Raising a lower bound with cutting planes, one fixed square at a time: 6 electrons in 5 orbitals of cyanamide with its N1–H5 bond stretched to 2.10 Å

Cyanamide (CH₂N₂, SMILES NC#N, with its heavy atoms numbered from the left), with its N1–H5 bond stretched from 1.01 to 2.10 Å. Bond lengths in Å: C–N3 1.15. We keep 6 electrons in 5 atom-centred combinations of RHF/cc-pVDZ orbitals, and freeze the other 16. They are 1 = sp(N1), 2 = p(N1→H5), 3 = s(H5), 4 = p(C), 5 = p(N3).

Let a_p and b_p remove an up and a down electron from orbital p, and E_pq = a_p†a_q + b_p†b_q. Then H = Σ h_pq E_pq + ½ Σ (pq|rs) (E_pq E_rs − δ_qr E_ps) is defined by these rounded integrals, with h_pq = h_qp and (pq|rs) = (qp|rs) = (rs|pq). Any others are set to zero. That can drop small repulsion integrals. With that and the rounding, this H is only a model of the active space. Energies are in millihartree.
h11 = −2649, h22 = −2575, h33 = −1590, h44 = −1970, h55 = −1597, h12 = −75, h13 = −31, h14 = −34, h15 = 8, h23 = −32, h24 = 117, h25 = −14, h34 = 4, h35 = −6, h45 = −181
(11|11) = 715, (11|22) = 609, (11|33) = 249, (11|44) = 331, (11|55) = 211, (22|22) = 725, (22|33) = 286, (22|44) = 336, (22|55) = 205, (33|33) = 644, (33|44) = 181, (33|55) = 137, (44|44) = 648, (44|55) = 388, (55|55) = 745
(12|12) = 56, (14|14) = 3, (23|23) = 6, (24|24) = 4, (45|45) = 8
(11|12) = 9, (11|14) = −2, (11|15) = 3, (11|23) = −19, (11|24) = 7, (11|25) = −8, (11|34) = −3, (11|35) = 2, (11|45) = −9, (22|12) = 26, (22|14) = 3, (22|23) = −19, (22|24) = 9, (22|25) = −9, (22|34) = −4, (22|35) = 2, (22|45) = −9, (33|12) = 26, (33|13) = −3, (33|14) = 2, (33|23) = −11, (33|34) = −3, (33|35) = −7, (33|45) = −2, (44|12) = −13, (44|14) = −2, (44|15) = −2, (44|23) = −3, (44|24) = 7, (44|34) = 4, (44|45) = −7, (55|12) = −6, (55|14) = −5, (55|15) = 5, (55|24) = 10, (55|25) = −8, (55|34) = 5, (55|35) = −5, (55|45) = −10
(12|13) = −3, (12|14) = 2, (12|23) = 2, (12|24) = 4

E₀ is the lowest energy of this finite-basis H for 6 electrons with total spin 0. ⟨H⟩ is linear in the moments γ_pq = ⟨E_pq⟩ and Γ(pq|rs) = ⟨E_pq E_rs⟩ − δ_qr γ_ps, the spin-free one- and two-electron reduced density matrices (RDMs). As H is real, we can take the state to be real, with γ_pq = γ_qp and Γ(pq|rs) = Γ(rs|pq) = Γ(qp|sr). Minimizing ⟨H⟩ over all values of the moments that meet a chosen set of necessary conditions is a semidefinite program, and gives a lower bound (the variational 2-RDM method, or bootstrap).

Our operators are the excitations E_pq, the triplet excitations M_pq = √6 b_p†a_q, the singlet pairs S_pq = b_q a_p + b_p a_q, the triplet pairs T_pq = √6 a_q a_p, the hole pairs S† and T†, and c_p = √2 a_p and c†. The square roots only clear fractions. Averaging a state over all directions of its spin leaves γ and Γ unchanged, so we always do so, for trial states too. Then γ and Γ determine the averages of our operators' products. Normal ordering gives
⟨S_pq†S_rs⟩ = Γ(pr|qs) + Γ(ps|qr)
⟨T_pq†T_rs⟩ = Γ(pr|qs) − Γ(ps|qr)
For holes, add 2δ_pq w_rs + 2δ_rs w_pq − δ_ps w_rq − δ_rq w_ps to each Γ(pq|rs), where w = δ − γ.

The N-representability conditions that we impose are:
- Sum rules, two for the number of electrons and one for the total spin: Σ γ_pp = 6, Σ_r Γ(pq|rr) = 5γ_pq and Σ_r Γ(pr|rq) = −γ_pq.
- Box bounds: 0 ≤ γ_pp ≤ 2, 0 ≤ Γ(pp|qq) ≤ 4, and any other γ is within ±1 and Γ within ±2.
- ⟨A†A⟩ ≥ 0 for each single operator A above.
- The square O†O has ⟨O†O⟩ ≥ 0 for every real combination O of the operators in a chosen basis, so that their moment matrix ⟨A†B⟩ is positive semidefinite. It has a block for each type of operator, and the constant 1 counts as type E. Complete blocks give the P (S, T), Q (S†, T†) and G (E, M) conditions.

This H is small enough to diagonalize, so we do that first. To make a trial state, we take the main kets of the exact lowest state, and optimize and round their amplitudes. This trial state, which we don't normalize, gives an upper bound. In its kets, pq creates the singlet pair a_p†b_q† + a_q†b_p†, and pp creates a_p†b_p†.
ψ = 50|11 23 45⟩ + 42|11 23 44⟩ + 39|11 23 55⟩ + 28|11 22 45⟩ + 23|11 22 35⟩ + 22|11 22 55⟩ + 19|11 35 44⟩ + 18|11 22 44⟩ + 18|11 33 45⟩ − 16|11 24 35⟩ + 15|11 33 44⟩ + 14|11 22 34⟩ − 11|11 34 55⟩ + 10|11 33 55⟩ + 9|11 25 44⟩ − 8|11 24 55⟩ − 8|11 25 33⟩ − 6|11 24 33⟩ + 5|14 22 35⟩ + 4|14 23 55⟩ − 4|15 23 44⟩ + 3|12 35 44⟩ − 3|13 22 44⟩ + 3|14 22 55⟩ − 3|15 22 44⟩ + 2|11 44 55⟩ + 2|15 24 33⟩ − 2|15 33 44⟩ − |22 33 45⟩
Its energy is U ≈ −8462.186, and its correlation energy, counted from the determinant of its most occupied natural orbitals, is 104. The orbitals hold 1.99, 1.07, 0.95, 1.01 and 0.98 electrons. By the gap we mean U minus the lower bound, and by a gain or loss a rise or fall of the lower bound. We also solve with complete blocks beforehand, and use that bound and E₀ to judge our progress and decide when to stop.

We start with these operators in the basis:
Complete blocks: E, M, S, T
The bound is then −8472.78.

Instead of enlarging the basis, we now add cutting planes: single conditions ⟨O†O⟩ ≥ 0, in which O has up to 5 terms with fixed coefficients. The most violated cut on a few operators is the lowest eigenvector of their moment matrix at the minimizer. We also try 1 − θ times that matrix plus θ times the trial state's, which favours an O that nearly annihilates ψ. The eigenvectors are scaled and rounded to integers.

If the square averages to −v at the minimizer and to s in ψ, then moving the minimizer a fraction v/(v + s) of the way to ψ satisfies the cut. So its gain has the ceiling gap × v/(v + s). At each step we search all the operators, in the basis or not, for small sets that give a violated cut, and shortlist up to ten by cheap estimates that use ψ. We make their cuts for θ = 0, 0.5, 0.8 and 0.95, and discard any that the minimizer satisfies. We try the rest by solving again, and keep the best. Those that we show or work through are picked afterwards: the winner, and a random sample that favours cuts from the same set. Choices are made before rounding, and ties or very near ties are broken arbitrarily. Gains, losses and computed bounds follow from the rounded gaps, so a very small gain or loss shows as zero. Moments, matrix entries, weights and other diagnostics are each rounded from unrounded values, so they can disagree in the last digits, or show as zero when small. Numbers are computed in floating point unless they are called proved. Proved bounds are rounded outwards, and the windows between them come from the printed numbers, as do percentages. By the minimizer we mean the optimal moments, taken near their analytic centre if they aren't unique.

The dual solution is a certificate: it writes ⟨H⟩ as the bound plus nonnegative terms, such as weighted squares. A term's slack is its value in ψ, so the slacks add up to the gap and show where the bound, or ψ, falls short. In a tight certificate, an operator's square can therefore have a large weight only if the operator nearly annihilates ψ. A certificate's split into squares isn't unique, so squares that we quote in different places can come from different splits.

Step 1. The gap is 10.59. We try 22 cuts, and show 7.
Terms with most slack, taking at most one from each block: the square of E12 − 0.62 E55 − 0.53 E44 + 0.49 E33 + … with weight 74 has 2.6; the square of M12 − 0.65 M13 + 0.38 M24 − 0.33 M44 + … with weight 13 has 2.1; the square of S44 − 0.5 S45 + 0.33 S25 + 0.26 S33 + … with weight 34 has 0.7.
The minimizer has Γ(11|11) = 1.90 (1.97 in ψ) and Γ(11|12) = 0.081 (0.057 in ψ; coefficient 18 in ⟨H⟩, counting every term with this moment). For A = S11† and B = S12†,
⟨A†A⟩ = 4 − 4γ11 + 2Γ(11|11) = 0
⟨A†B⟩ = −2γ12 + 2Γ(11|12) = 0.0222, ⟨B†B⟩ = 2 − γ11 − γ22 + Γ(11|22) + Γ(12|21) = 0.019
In ψ, these entries are 0.00029; −0.0003, 0.009.
θ | O | ⟨O†O⟩ | in ψ | ceiling | gain
0 | 2A − B | −0.070 | 0.011 | 9.2 | 0.27
0.8 | 3A − B | −0.11 | 0.013 | 9.5 | 0.31
0.95 | 7A − B | −0.29 | 0.027 | 9.7 | 0.20
0.8 | 4 S11† + S22† | −1.9 | 0.25 | 9.4 | 3.79
0.95 | 13 S11† + 4 S55† + 3 S45† + 2 S22† | −19 | 0.5 | 10.3 | 1.55
0.5 | 15 S11† − S23† | −2.7 | 1.1 | 7.5 | 0.42
0.5 | 8 T23† − 4 T24† − 3 T25† − 3 T35† | −2.9 | 2.5 | 5.7 | 0.23
We keep the square of 4 S11† + S22†. Since S11† puts an electron into the nearly full sp(N1), it nearly annihilates ψ, and its square averages to only 0.0003 there.

Step 2. The gap is 6.80. We try 17 cuts, and show 8.
Slack in each block or other part of the certificate, leaving out any that rounds to zero: E 3.3, M 1.6, S 1.0, cuts 0.8, T 0.1.
Terms with most slack: the square of E55 + 0.55 E44 − 0.23 E24 − 1.55 + … with weight 389 has 1.7; the square of M44 − 0.77 M24 + 0.74 M42 + 0.57 M55 + … with weight 6.4 has 0.8; the square of S11† + 0.25 S22† with weight 53 has 0.8.
The minimizer has Γ(25|25) = −0.06 (−0.02 in ψ; coefficient 0 in ⟨H⟩) and Γ(24|25) = −0.05 (−0.01 in ψ; coefficient 0 in ⟨H⟩). For A = S22†, B = S55†, C = S45† and D = S23†,
⟨A†A⟩ = 4 − 4γ22 + 2Γ(22|22) = 0.25
⟨A†B⟩ = 2Γ(25|25) = −0.114, ⟨B†B⟩ = 4 − 4γ55 + 2Γ(55|55) = 0.671
⟨A†C⟩ = 2Γ(24|25) = −0.094, ⟨B†C⟩ = −2γ45 + 2Γ(45|55) = −0.882, ⟨C†C⟩ = 2 − γ44 − γ55 + Γ(44|55) + Γ(45|54) = 1.206
⟨A†D⟩ = −2γ23 + 2Γ(22|23) = −0.476, ⟨B†D⟩ = 2Γ(25|35) = 0.034, ⟨C†D⟩ = Γ(24|35) + Γ(25|34) = 0.02, ⟨D†D⟩ = 2 − γ22 − γ33 + Γ(22|33) + Γ(23|32) = 1.47
In ψ, these entries are 0.284; −0.0396, 0.6645; −0.01, −0.8791, 1.2045; −0.494, 0.019, −0.023, 1.52.
θ | O | ⟨O†O⟩ | in ψ | ceiling | gain
0 | 4A + 4B + 3C + D | −3.4 | 1.0 | 5.3 | 0.58
0.5 | 4B + 3A + 3C + D | −2.8 | 0.37 | 6.0 | 0.70
0.8 | 8B + 6C + 4A + D | −7.7 | 0.62 | 6.3 | 0.83
0.95 | 15B + 11C + 6A + 2D | −21 | 1.3 | 6.4 | 0.78
0.5 | 7 S22† − 3 S24† + 2 S23† | −2.0 | 0.18 | 6.2 | 0.28
0.8 | 4 S55† + 3 S45† + S22† | −0.81 | 0.28 | 5.1 | 0.51
0.8 | 3 T13† + 2 T14† + T15† + T23† | −0.25 | 0.018 | 6.3 | 0.07
0.5 | 3 T13† + T15† + T23† | −0.10 | 0.014 | 6.0 | 0.06
We keep the square of 8 S55† + 6 S45† + 4 S22† + S23†. The operator S45† + S55† puts an electron into the bonding combination of p(C) and p(N3), φ4 + φ5 (where φ_p is orbital p), which already holds 1.85 electrons. So its square averages to only 0.11 in ψ, against 1.2 for S45† alone.

Step 3. The gap is 5.97. We try 16 cuts, and show 6.
The minimizer has Γ(45|45) = 0.255 (0.279 in ψ; coefficient 8 in ⟨H⟩) and Γ(44|45) = 0.420 (0.437 in ψ; coefficient −14 in ⟨H⟩). For A = S45†, B = S44†, C = S55† and D = S25†,
⟨A†A⟩ = 2 − γ44 − γ55 + Γ(44|55) + Γ(45|54) = 1.2043
⟨A†B⟩ = −2γ45 + 2Γ(44|45) = −0.8287, ⟨B†B⟩ = 4 − 4γ44 + 2Γ(44|44) = 0.6824
⟨A†C⟩ = −2γ45 + 2Γ(45|55) = −0.87316, ⟨B†C⟩ = 2Γ(45|45) = 0.5102, ⟨C†C⟩ = 4 − 4γ55 + 2Γ(55|55) = 0.65864
⟨A†D⟩ = −γ24 + Γ(24|55) + Γ(25|54) = 0.1857, ⟨B†D⟩ = 2Γ(24|54) = −0.308, ⟨C†D⟩ = −2γ25 + 2Γ(25|55) = −0.063, ⟨D†D⟩ = 2 − γ22 − γ55 + Γ(22|55) + Γ(25|52) = 0.30
In ψ, these entries are 1.2045; −0.8294, 0.7014; −0.87906, 0.557, 0.6645; 0.179, −0.295, −0.0544, 0.304.
θ | O | ⟨O†O⟩ | in ψ | ceiling | gain
0 | 4A + 3B + 3C + D | −0.76 | 0.23 | 4.6 | 0.22
0.8 | 5A + 5C + 2B | −0.72 | 0.13 | 5.1 | 0.16
0.95 | 17C + 15A − 3D + 3B | −2.4 | 0.70 | 4.6 | 0.04
0.5 | 11 S45† + 11 S55† − 8 S33† − 4 S23† + 4 S44† | −9.2 | 1.3 | 5.2 | 0.03
0.5 | 22 T13† + 14 T23† − 4 T24† − 3 T25† − 2 T35† | −6.8 | 2.4 | 4.4 | 0.10
0.8 | 8 T13† + 3 T23† | −0.27 | 0.042 | 5.2 | 0.03
We keep the square of 4 S45† + 3 S44† + 3 S55† + S25†. The operator S55† + S45† puts an electron into the bonding combination of p(N3) and p(C), φ5 + φ4, which already holds 1.85 electrons. So its square averages to only 0.11 in ψ, against 0.66 for S55† alone.

Step 4. The gap is 5.75. We try 13 cuts, and show 5.
The minimizer has Γ(11|11) = 1.953 (1.971 in ψ) and Γ(12|12) = −0.025 (−0.003 in ψ; coefficient 56 in ⟨H⟩). For A = S11†, B = S22† and C = S24†,
⟨A†A⟩ = 4 − 4γ11 + 2Γ(11|11) = 0.0079
⟨A†B⟩ = 2Γ(12|12) = −0.0509, ⟨B†B⟩ = 4 − 4γ22 + 2Γ(22|22) = 0.281
⟨A†C⟩ = 2Γ(12|14) = −0.0167, ⟨B†C⟩ = −2γ24 + 2Γ(22|24) = 0.347, ⟨C†C⟩ = 2 − γ22 − γ44 + Γ(22|44) + Γ(24|42) = 0.683
In ψ, these entries are 0.0003; −0.0052, 0.284; −0.0012, 0.327, 0.66.
θ | O | ⟨O†O⟩ | in ψ | ceiling | gain
0 | 5A + 2B − C | −0.23 | 0.40 | 2.10 | 0.04
0.5 | 9A + 2B − C | −0.47 | 0.35 | 3.3 | 0.05
0.8 | 15 S11† + 11 S22† + 5 S23† − 4 S24† + 4 S33† | −11 | 0.8 | 5.4 | 0.17
0.5 | 8 S11† + 5 S33† + 3 S23† + 2 S22† | −2.3 | 0.51 | 4.7 | 0.03
0.8 | 6 T13† + 3 T14† + 2 T23† + T15† | −0.38 | 0.035 | 5.3 | 0.04
We keep the square of 15 S11† + 11 S22† + 5 S23† − 4 S24† + 4 S33†. To see why S22† and S23† go together, note that S22†|11 33 45⟩ = −S23†|11 23 45⟩. These kets have amplitudes 18 and 50 in ψ, so they cancel in S22† + 0.36 S23†. Its square averages to 0.13 in ψ, against 0.28 for S22† alone.

Step 5. The gap is 5.58. We try 15 cuts, and show 8.
The minimizer has Γ(12|13) = 0.032 (0.008 in ψ; coefficient −6 in ⟨H⟩) and Γ(11|11) = 1.955 (1.971 in ψ). For A = S11†, B = S33† and C = S23†,
⟨A†A⟩ = 4 − 4γ11 + 2Γ(11|11) = 0.0066
⟨A†B⟩ = 2Γ(13|13) = −0.0086, ⟨B†B⟩ = 4 − 4γ33 + 2Γ(33|33) = 0.373
⟨A†C⟩ = 2Γ(12|13) = 0.065, ⟨B†C⟩ = −2γ23 + 2Γ(23|33) = −0.726, ⟨C†C⟩ = 2 − γ22 − γ33 + Γ(22|33) + Γ(23|32) = 1.50
In ψ, these entries are 0.0003; −0.0082, 0.394; 0.0169, −0.755, 1.52.
θ | O | ⟨O†O⟩ | in ψ | ceiling | gain
0 | 10A − 7B − 4C | −1.7 | 1.2 | 3.3 | 0.01
0.5 | 14A − 7B − 4C | −2.7 | 1.1 | 4.0 | 0.02
0.8 | 20A − 5B − 3C | −2.4 | 0.61 | 4.4 | 0.01
0 | 6 S11† + S22† | −0.060 | 0.23 | 1.15 | 0.04
0 | 7 S11† + 7 S22† − 3 S24† − 3 S33† | −2.1 | 0.60 | 4.3 | 0.04
0.5 | 13 S11† + 2 S22† − S33† | −0.51 | 0.64 | 2.47 | 0.01
0 | 8 T23† − 5 T45† + 3 T15† − 3 T24† − 3 T35† | −0.84 | 2.6 | 1.36 | 0.03
0 | 5 T23† − 4 T45† − 2 T24† − 2 T35† | −0.28 | 1.1 | 1.13 | 0.03
We keep the square of 7 S11† + 7 S22† − 3 S24† − 3 S33†. Note that S22†|11 33 45⟩ = S33†|11 22 45⟩. These kets have amplitudes 18 and 28 in ψ, so they cancel in S22† − 0.64 S33†. Its square averages to 0.16 in ψ, against 0.28 for S22† alone.

Step 6. The gap is 5.54. We try 15 cuts, and show 5.
The minimizer has Γ(11|11) = 1.952 (1.971 in ψ) and Γ(12|12) = −0.020 (−0.003 in ψ; coefficient 56 in ⟨H⟩). For A = S11† and B = S22†,
⟨A†A⟩ = 4 − 4γ11 + 2Γ(11|11) = 0.002857
⟨A†B⟩ = 2Γ(12|12) = −0.04042, ⟨B†B⟩ = 4 − 4γ22 + 2Γ(22|22) = 0.278
In ψ, these entries are 0.00029; −0.0052, 0.28.
θ | O | ⟨O†O⟩ | in ψ | ceiling | gain
0 | 6A + B | −0.10 | 0.23 | 1.68 | 0.08
0.5 | 11A + B | −0.27 | 0.20 | 3.2 | 0.02
0.8 | 20A + B | −0.20 | 0.19 | 2.84 | 0.00
0.95 | 25 S22† − 19 S14† − 13 S24† + 7 S23† | −16 | 1.1 | 5.2 | 0.04
0.5 | 8 T13† + 3 T23† + T15† | −0.15 | 0.063 | 3.9 | 0.01
We keep the square of 6 S11† + S22†.

Step 7. The gap is 5.46. We try 14 cuts, and show 5.
The minimizer has γ33 = 0.954 (0.945 in ψ) and Γ(23|42) = −0.281 (−0.250 in ψ; coefficient 0 in ⟨H⟩). For A = T23†, B = T45†, C = T24† and D = T35†,
⟨A†A⟩ = 6 − 3γ22 − 3γ33 + Γ(22|33) − Γ(23|32) = 0.20353
⟨A†B⟩ = Γ(24|35) − Γ(25|34) = −0.12904, ⟨B†B⟩ = 6 − 3γ44 − 3γ55 + Γ(44|55) − Γ(45|54) = 0.265
⟨A†C⟩ = −3γ34 + Γ(22|34) − Γ(23|42) = 0.323, ⟨B†C⟩ = 3γ25 + Γ(24|45) − Γ(25|44) = −0.462, ⟨C†C⟩ = 6 − 3γ22 − 3γ44 + Γ(22|44) − Γ(24|42) = 0.987
⟨A†D⟩ = 3γ25 + Γ(23|35) − Γ(25|33) = 0.4634, ⟨B†D⟩ = −3γ34 + Γ(34|55) − Γ(35|54) = −0.3969, ⟨C†D⟩ = Γ(23|45) − Γ(25|43) = 0.7356, ⟨D†D⟩ = 6 − 3γ33 − 3γ55 + Γ(33|55) − Γ(35|53) = 1.2003
In ψ, these entries are 0.1959; −0.1189, 0.243; 0.298, −0.433, 1.016; 0.434, −0.375, 0.759, 1.243.
θ | O | ⟨O†O⟩ | in ψ | ceiling | gain
0 | 5A − 4B − 2C − 2D | −0.35 | 1.1 | 1.32 | 0.04
0.8 | 3A − 2B − C − D | −0.055 | 0.31 | 0.82 | 0.02
0.5 | 5 S15† + 4 S14† − 4 S33† − 2 S23† | −0.69 | 0.17 | 4.4 | 0.01
0 | 15 T12† − T24† | −0.13 | 0.31 | 1.61 | 0.00
0.5 | 11 T13† + 4 T23† + 2 T15† | −0.26 | 0.13 | 3.6 | 0.00
We keep the square of 5 T23† − 4 T45† − 2 T24† − 2 T35†. Note that T23†|11 35 44⟩ = T35†|11 23 44⟩. These kets have amplitudes 19 and 42 in ψ, so they cancel in T23† − 0.45 T35†. Its square averages to 0.057 in ψ, against 0.20 for T23† alone.

Step 8. The gap is 5.42. We try 13 cuts, and show 5.
The minimizer has γ23 = 0.611 (0.626 in ψ; coefficient −64 in ⟨H⟩) and γ12 = 0.077 (0.057 in ψ; coefficient −150 in ⟨H⟩). For A = T12†, B = T13† and C = T23†,
⟨A†A⟩ = 6 − 3γ11 − 3γ22 + Γ(11|22) − Γ(12|21) = 0.0032
⟨A†B⟩ = −3γ23 + Γ(11|23) − Γ(12|31) = −0.0061, ⟨B†B⟩ = 6 − 3γ11 − 3γ33 + Γ(11|33) − Γ(13|31) = 0.03071
⟨A†C⟩ = 3γ13 + Γ(12|23) − Γ(13|22) = 0.02518, ⟨B†C⟩ = −3γ12 + Γ(12|33) − Γ(13|32) = −0.07856, ⟨C†C⟩ = 6 − 3γ22 − 3γ33 + Γ(22|33) − Γ(23|32) = 0.2016
In ψ, these entries are 0.0087; −0.0105, 0.02361; 0.03017, −0.06734, 0.1959.
θ | O | ⟨O†O⟩ | in ψ | ceiling | gain
0 | 2A − 2B − C | −0.029 | 0.019 | 3.3 | 0.03
0.5 | 4B − 3A + 2C | −0.086 | 0.052 | 3.4 | 0.03
0.8 | 8B + 3C − 2A | −0.085 | 0.051 | 3.4 | 0.01
0.95 | 8 S12† − 7 S55† − 5 S45† + 4 S33† + 2 S23† | −2.2 | 0.28 | 4.8 | 0.04
0.8 | 8 S33† − 7 S55† − 5 S45† + 4 S23† | −1.7 | 0.72 | 3.8 | 0.01
We keep the square of 8 S12† − 7 S55† − 5 S45† + 4 S33† + 2 S23†. Note that S33†|11 22 45⟩ = −S23†|11 23 45⟩. These kets have amplitudes 28 and 50 in ψ, so they cancel in S33† + 0.56 S23†. Its square averages to 0.025 in ψ, against 0.39 for S33† alone.

Step 9. The gap is 5.38. We try 19 cuts, and show 6.
The minimizer has γ12 = 0.077 (0.057 in ψ; coefficient −150 in ⟨H⟩) and γ33 = 0.954 (0.945 in ψ). For A = T13†, B = T23† and C = T15†,
⟨A†A⟩ = 6 − 3γ11 − 3γ33 + Γ(11|33) − Γ(13|31) = 0.03043
⟨A†B⟩ = −3γ12 + Γ(12|33) − Γ(13|32) = −0.0787, ⟨B†B⟩ = 6 − 3γ22 − 3γ33 + Γ(22|33) − Γ(23|32) = 0.2025
⟨A†C⟩ = −3γ35 + Γ(11|35) − Γ(13|51) = −0.0076, ⟨B†C⟩ = Γ(12|53) − Γ(13|52) = 0.0004, ⟨C†C⟩ = 6 − 3γ11 − 3γ55 + Γ(11|55) − Γ(15|51) = 0.029
In ψ, these entries are 0.0236; −0.06734, 0.1959; −0.00525, 0.016, 0.010.
θ | O | ⟨O†O⟩ | in ψ | ceiling | gain
0 | 5A + 2B + C | −0.049 | 0.048 | 2.72 | 0.00
0.5 | 11A + 4B + 2C | −0.22 | 0.13 | 3.4 | 0.00
0.8 | 9A + 3B + C | −0.068 | 0.050 | 3.1 | 0.00
0.5 | 14 S15† − 9 S22† − 5 S25† − 3 S23† − 3 S55† | −3.5 | 0.64 | 4.5 | 0.04
0 | 2 T12† − 2 T13† − T23† | −0.029 | 0.019 | 3.3 | 0.02
0.5 | 12 T12† − T24† | −0.078 | 0.13 | 2.02 | 0.00
We keep the square of 14 S15† − 9 S22† − 5 S25† − 3 S23† − 3 S55†. Note that S15†|15 23 44⟩ = −S55†|11 23 44⟩ and S15†|12 35 44⟩ = 0.5 S55†|11 23 44⟩. In ψ, |15 23 44⟩, |12 35 44⟩ and |11 23 44⟩ have amplitudes −4, 3 and 42, so they cancel in S15† − 0.13 S55†. Its square averages to 0.0014 in ψ, against 0.014 for S15† alone.

Step 10. The gap is 5.34. We try 19 cuts, and show 8.
The minimizer has Γ(12|24) = −0.133 (−0.101 in ψ; coefficient 8 in ⟨H⟩) and Γ(11|22) = 2.119 (2.128 in ψ). For A = S12†, B = S24† and C = S33†,
⟨A†A⟩ = 2 − γ11 − γ22 + Γ(11|22) + Γ(12|21) = 0.01406
⟨A†B⟩ = −γ14 + Γ(12|24) + Γ(14|22) = −0.0964, ⟨B†B⟩ = 2 − γ22 − γ44 + Γ(22|44) + Γ(24|42) = 0.677
⟨A†C⟩ = 2Γ(13|23) = 0.027, ⟨B†C⟩ = 2Γ(23|43) = 0.029, ⟨C†C⟩ = 4 − 4γ33 + 2Γ(33|33) = 0.37
In ψ, these entries are 0.00904; −0.07259, 0.6622; 0.0108, 0.015, 0.394.
θ | O | ⟨O†O⟩ | in ψ | ceiling | gain
0 | 13A + 2B − C | −0.38 | 0.46 | 2.42 | 0.03
0.5 | 15A + 2B − C | −0.47 | 0.34 | 3.1 | 0.02
0.8 | 24A + 3B − C | −0.79 | 0.50 | 3.3 | 0.01
0.95 | 26A + 3B − C | −0.65 | 0.49 | 3.0 | 0.01
0 | 6 S12† − 5 S44† + 3 S24† − 3 S45† − S33† | −1.1 | 0.19 | 4.6 | 0.13
0.5 | 13 S12† − 7 S44† + 5 S24† − 4 S45† | −1.8 | 0.81 | 3.7 | 0.05
0.8 | 8 T13† + 3 T23† − T12† | −0.10 | 0.038 | 3.9 | 0.01
0.95 | 20 T13† + 7 T23† − 3 T12† | −0.45 | 0.26 | 3.4 | 0.01
We keep the square of 6 S12† − 5 S44† + 3 S24† − 3 S45† − S33†. Since S12† puts an electron into the nearly full sp(N1), it nearly annihilates ψ, and its square averages to only 0.0090 there.

Step 11. The gap is 5.21. We try 20 cuts, and show 6.
The minimizer has γ22 = 1.080 (1.074 in ψ) and Γ(12|21) = −1.050 (−1.060 in ψ; coefficient 56 in ⟨H⟩). For A = T12† and B = T25†,
⟨A†A⟩ = 6 − 3γ11 − 3γ22 + Γ(11|22) − Γ(12|21) = 0.00264
⟨A†B⟩ = 3γ15 + Γ(12|25) − Γ(15|22) = −0.0794, ⟨B†B⟩ = 6 − 3γ22 − 3γ55 + Γ(22|55) − Γ(25|52) = 1.566
In ψ, these entries are 0.00875; −0.1036, 1.557.
θ | O | ⟨O†O⟩ | in ψ | ceiling | gain
0 | 18A + B | −0.44 | 0.66 | 2.08 | 0.00
0.5 | 16A + B | −0.30 | 0.48 | 2.00 | 0.00
0.8 | 14A + B | −0.14 | 0.37 | 1.43 | 0.00
0 | 6 S11† + 5 S44† − 3 S24† + 3 S45† + 2 S22† | −1.2 | 0.23 | 4.4 | 0.02
0.8 | 9 S11† + 5 S45† + 5 S55† + 2 S44† | −0.61 | 0.16 | 4.1 | 0.00
0.5 | 7 T13† − 5 T12† + 3 T23† + 2 T15† | −0.37 | 0.083 | 4.3 | 0.02
We keep the square of 6 S11† + 5 S44† − 3 S24† + 3 S45† + 2 S22†.

Step 12, showing only what we keep:
step | gap | θ | O | ⟨O†O⟩ | in ψ | ceiling | gain
12 | 5.19 | 0.5 | 7 T13† − 5 T12† + 3 T23† + 2 T15† | −0.44 | 0.083 | 4.4 | 0.04

With 12 cuts, the bound is −8467.34 and the gap is 5.15. We stop here, because the gap meets our target of 5.17. We did try 15 more cuts, which would have gained up to 0.01, but we leave them out. These are the cuts' weights in the final certificate, and what each is now worth:
step | gain when added | weight now | loss if removed now
1 | 3.79 | 0 | 0.00
2 | 0.83 | 0.10 | 0.11
3 | 0.22 | 0.59 | 0.15
4 | 0.17 | 0.029 | 0.15
5 | 0.04 | 0.045 | 0.05
6 | 0.08 | 1.2 | 0.11
7 | 0.04 | 0.19 | 0.06
8 | 0.04 | 0.067 | 0.13
9 | 0.04 | 0.029 | 0.05
10 | 0.13 | 0.23 | 0.15
11 | 0.02 | 0.057 | 0.04
12 | 0.04 | 0.17 | 0.04
Putting the cuts' terms into the basis instead (18 more operators), so that the solver can choose the coefficients, leaves a gap of 4.67.

For comparison, we can always take the most violated cut that we find, with θ = 0. To offset the factors √6, we divide the violations in blocks M, T and T† by 3 before comparing them. That gives these cuts and gaps: 3 S11† + 2 S22† + S45† + S55† → 7.55; 5 S11† + 5 S22† − 2 S24† + S23† → 6.47; 3 S55† + 2 S22† + 2 S45† − S33† → 6.10; 5 S11† + 5 S33† + 3 S44† + 2 S23† + 2 S45† → 5.96; 5 S45† + 4 S33† + 4 S55† + 3 S44† + 2 S23† → 5.91; 4 S12† − 4 S45† − 3 S44† − 3 S55† − 2 S25† → 5.72; 11 S14† − 8 S25† − 7 S22† − 2 S23† − 2 S35† → 5.69; 4 S12† + 4 S55† + 3 S22† + 3 S45† + S23† → 5.58; 7 S11† + 3 S33† − 2 S25† + S23† → 5.51; 8 S33† − 8 S55† − 7 S45† + 4 S23† − 2 S44† → 5.49. After as many cuts, the search above had 5.21.

Completing every block, which gives all of P, Q and G, would leave a gap of 4.38. Adding the T1 and T2 conditions as well, ⟨O†O + OO†⟩ ≥ 0 for every cubic O, would leave 1.545.

The sum-of-squares certificate for the conditions that we chose, rounded to rational numbers and verified in exact arithmetic, proves E₀ ≥ −8467.34.

With the trial state, we have proved −8467.34 ≤ E₀ ≤ −8462.18, a window of 5.16, or 5.0% of ψ's correlation energy. Our earlier diagonalization gave E₀ ≈ −8463.73, so the lower bound is off by 3.61 and the upper by 1.55.